Limits on short-range order in an alloy on the ABC-stacked triangular lattice

The infinite ABC-stacked triangular lattice consists of the integer points (x, y, z) with x − y ≡ z mod 3, with metric R² = x² + xy + y² + 4z². A fraction θ of the sites hold solute atoms (n = 1), and the rest host atoms (n = 0). Each symmetry class of pairs has a mean P = ⟨nᵢnⱼ⟩ and a Warren–Cowley parameter α = (P − θ²)/(θ − θ²).

class | R² | example | pairs per site
1 | 3 | (0,0,0) to (1,1,0) | 3
2 | 5 | (0,0,0) to (1,0,1) | 3
3 | 8 | (0,0,0) to (0,2,1) | 3
4 | 9 | (0,0,0) to (3,0,0) | 3

Bound α₄ from both sides, over all arrangements with (θ, α₁, α₂, α₃) = (1/2, 0.75, −0.35, −0.6), (1/2, 0.05, 0.05, 0.75), (1/6, −0.2, 0.05, 0.05), (2/5, 0.25, −0.2, −0.1) or (1/2, −0.3, −0.35, 0.4).

An inequality that holds in every state of a small cluster can be averaged over all the cluster's symmetry images. That makes it a linear constraint on the moments (θ, P₁, P₂, P₃, P₄) in any configuration, periodic or not. Below, a, b, c, … are the values on a cluster's sites, in order, and brackets give the classes of their pairs. Coexisting domains of periodic structures attain any weighted mean of their moments.

For (1/2, 0.75, −0.35, −0.6), P = (1 + α)/4.
On the equilateral triangle a (2,−1,0), b (0,0,0), c (1,1,0) [all pairs in class 1], the integer N = a+b+c has ⟨N⟩ = 3θ and ⟨N²⟩ = 3θ + 6P₁, so (N−1)(N−2) ≥ 0 gives L₁ = 1 − 3θ + 3P₁ ≥ 0.
P₁ = (3θ + L₁ − 1)/3 ≥ 1/6, so α₁ ≥ −1/3. Let I be solute atoms only where y ≡ 0 mod 2 (2-site cell, space group P2/m), with moments (1/2, 1/6, 1/6, 1/2, 1/6). Pure I attains it.
On (0,0,0), (1,1,0) [in class 1], L₂ = ⟨b(1−a)⟩ = θ − P₁ ≥ 0.
P₁ = θ − L₂ ≤ 1/2, so α₁ ≤ 1. Let II be the pure host, with moments (0, 0, 0, 0, 0). Let III be the pure solute, with moments (1, 1, 1, 1, 1). The mixture (1/2) II + (1/2) III attains it.

Now fix α₁ = 0.75, so that P₁ = 7/16.
On the triangle a (0,0,0), b (1,1,0), c (1,0,1) [ab in class 1; ac, bc in 2], (a+b+c−1)(a+b+c−2) ≥ 0 gives L₃ = 1 − 3θ + P₁ + 2P₂ ≥ 0.
P₂ = (3θ + L₃ − 1 − P₁)/2 ≥ 1/32, so α₂ ≥ −7/8. Let IV be solute atoms only where z ≡ 0 mod 2 (2-site cell, space group R-3m), with moments (1/2, 1/2, 0, 0, 1/2). The mixture (3/16) I + (13/16) IV attains it.
On the sites of L₃, (a+b−c)(a+b−c−1) ≥ 0 gives L₄ = θ + P₁ − 2P₂ ≥ 0.
P₂ = (θ + P₁ − L₄)/2 ≤ 15/32, so α₂ ≤ 7/8. Let V be solute atoms only where x + z ≡ 0 mod 2 (2-site cell, space group C2/m), with moments (1/2, 1/6, 1/3, 0, 1/6). The mixture (13/32) II + (3/16) V + (13/32) III attains it.

Now fix α₂ = −0.35, so that P₁ = 7/16 and P₂ = 13/80.
On (0,0,0), (1,1,0), (0,2,1) [ab in 1; bc in 2; ac in 3], (a−b+c)(a−b+c−1) ≥ 0 gives L₅ = θ − P₁ − P₂ + P₃ ≥ 0.
P₃ = P₁ + P₂ + L₅ − θ ≥ 1/10, so α₃ ≥ −3/5. The mixture (1/10) II + (3/16) V + (49/80) IV + (1/10) III attains it.
On the sites of L₅, (b+c−a)(b+c−a−1) ≥ 0 gives L₆ = θ − P₁ + P₂ − P₃ ≥ 0.
P₃ = θ − P₁ + P₂ − L₆ ≤ 9/40, so α₃ ≤ −1/10. The mixture (21/160) II + (3/16) I + (11/20) IV + (21/160) III attains it.

Now fix α₃ = −0.6, so that P₁ = 7/16, P₂ = 13/80 and P₃ = 1/10.
On (0,0,0), (3,0,0), (1,1,0) [ac, bc in 1; ab in 4], (a+b−c)(a+b−c−1) ≥ 0 gives L₇ = θ − 2P₁ + P₄ ≥ 0.
P₄ = 2P₁ + L₇ − θ ≥ 3/8, so α₄ ≥ 1/2. Let VI be solute atoms only where x + 2y − z ≡ 0, 1 mod 4 (4-site cell, space group C2/m), with moments (1/2, 1/3, 5/12, 1/4, 1/6). The mixture (1/160) II + (3/8) VI + (49/80) IV + (1/160) III attains it.
On (0,0,0), (3,0,0), (1,0,1) [ac in 2; bc in 3; ab in 4], (b+c−a)(b+c−a−1) ≥ 0 gives L₈ = θ − P₂ + P₃ − P₄ ≥ 0.
P₄ = θ − P₂ + P₃ − L₈ ≤ 7/16, so α₄ ≤ 3/4. The mixture (1/10) II + (3/16) V + (49/80) IV + (1/10) III attains it. These bounds on α₄ span 13% of a lone pair's range, −1 to 1. They rule out α₄ = 0.

For (1/2, 0.05, 0.05, 0.75), P = (1 + α)/4, so P₁ = 21/80, P₂ = 21/80 and P₃ = 7/16.
On the sites of L₈, (a+b−c)(a+b−c−1) ≥ 0 gives L₉ = θ − P₂ − P₃ + P₄ ≥ 0.
P₄ = P₂ + P₃ + L₉ − θ ≥ 1/5, so α₄ ≥ −1/5. Let VII be solute atoms only where 2x + y + 2z ≡ 0, 1 mod 4 (4-site cell, space group P2₁/m), with moments (1/2, 1/3, 1/3, 1/3, 1/6). The mixture (1/20) II + (21/40) I + (3/8) VII + (1/20) III attains it.
On the sites of L₈, (a−b+c)(a−b+c−1) ≥ 0 gives L₁₀ = θ + P₂ − P₃ − P₄ ≥ 0.
P₄ = θ + P₂ − P₃ − L₁₀ ≤ 13/40, so α₄ ≤ 3/10. Let VIII be solute atoms only where y ≡ 0 mod 3 (3-site cell, space group C2/m), with moments (1/3, 0, 1/9, 1/9, 1/3). The mixture (11/120) II + (3/16) VIII + (21/40) I + (1/24) IV + (37/240) III attains it. These bounds on α₄ span 25% of a lone pair's range, −1 to 1.

For (1/6, −0.2, 0.05, 0.05), P = (1 + 5α)/36, so P₁ = 0, P₂ = 5/144 and P₃ = 5/144.
Trivially P₄ ≥ 0, so α₄ ≥ −1/5. Let IX be solute atoms only at (0,0,0), (0,1,2), with periods (3,−2,−1), (1,2,−1), (5,0,2) (12-site cell, space group C2/c), with moments (1/6, 0, 0, 0, 0). Let X be solute atoms only at (0,0,0), with periods (2,0,−1), (2,−2,1), (0,2,1) (4-site cell, space group R-3m), with moments (1/4, 0, 0, 1/4, 0). Let XI be solute atoms only at (0,0,0), with periods (1,0,1), (3,−2,−1), (1,2,−1) (4-site cell, space group C2/m), with moments (1/4, 0, 1/12, 0, 0). The mixture (5/18) II + (1/6) IX + (5/36) X + (5/12) XI attains it.
P₄ = θ − P₂ + P₃ − L₈ ≤ 1/6, so α₄ ≤ 1. Let XII be solute atoms only where 2x + z ≡ 0 mod 6 (6-site cell, space group C2/m), with moments (1/6, 0, 0, 0, 1/6). The mixture (5/16) II + (3/8) XII + (5/16) VIII attains it. These bounds on α₄ span 100% of a lone pair's range, −1/5 to 1.

For (2/5, 0.25, −0.2, −0.1), P = (4 + 6α)/25, so P₁ = 11/50, P₂ = 14/125 and P₃ = 17/125.
On the centred triangle a (0,0,0), b (3,0,0), c (1,1,0), d (0,3,0) [ac, bc, cd in 1; ab, ad, bd in 4], N = a+b−c+d has ⟨N⟩ = 2θ and ⟨N²⟩ = 4θ − 6P₁ + 6P₄, so N(N−1) ≥ 0 gives L₁₁ = θ − 3P₁ + 3P₄ ≥ 0.
P₄ = (3P₁ + L₁₁ − θ)/3 ≥ 13/150, so α₄ ≥ −11/36. Let XIII be solute atoms only where 4x + 2y − z ≡ 0 mod 9 (3-site cell, space group C2/m), with moments (1/3, 1/9, 0, 1/9, 0). Let XIV be solute atoms only where x + 2y − z ≡ 0 mod 9 (3-site cell, space group C2/m), with moments (1/3, 1/9, 2/9, 0, 0). Let XV be solute atoms only where 2x + y − 8z ≡ 0, 3 mod 18 (6-site cell, space group P2₁/m), with moments (1/3, 2/9, 0, 0, 1/9). Let XVI be solute atoms only where x + 2y + z ≡ 0, 1 mod 4 (4-site cell, space group C2/m), with moments (1/2, 1/3, 1/12, 1/4, 1/6). The mixture (43/875) II + (18/175) XIII + (111/350) XIV + (57/1750) XV + (436/875) XVI attains it.
P₄ = θ + P₂ − P₃ − L₁₀ ≤ 47/125, so α₄ ≤ 9/10. The mixture (207/1000) XII + (729/2000) VIII + (9/125) I + (297/1000) IV + (119/2000) III attains it. These bounds on α₄ span 72% of a lone pair's range, −2/3 to 1.

For (1/2, −0.3, −0.35, 0.4), P = (1 + α)/4, so P₁ = 7/40, P₂ = 13/80 and P₃ = 7/20.
On a cluster of 12 sites, optimized weights (not listed), checked on all 2¹² states, give L₁₂ = 83 − 267θ + 107P₁ + 124P₂ + 18P₃ + 18P₄ ≥ 0.
P₄ = (267θ + L₁₂ − 83 − 107P₁ − 124P₂ − 18P₃)/18 ≥ 71/240, so α₄ ≥ 11/60. Let XVII be solute atoms only where y + 2z ≡ 0, 1 mod 4 (4-site cell, space group C2/c), with moments (1/2, 1/6, 1/6, 1/3, 1/3). Let XVIII be solute atoms only where 2x − y + z ≡ 0, 1, 2 mod 6 (6-site cell, space group C2/m), with moments (1/2, 5/18, 1/9, 2/9, 1/6). The mixture (31/40) XVII + (3/20) I + (3/40) XVIII attains it.
P₄ = θ + P₂ − P₃ − L₁₀ ≤ 5/16, so α₄ ≤ 1/4. The mixture (33/40) XVII + (3/20) I + (1/40) IV attains it. These bounds on α₄ span 3.3% of a lone pair's range, −1 to 1. They rule out α₄ = 0.

The searches whose results were kept took 0.6 s, with candidate clusters and inequalities already listed.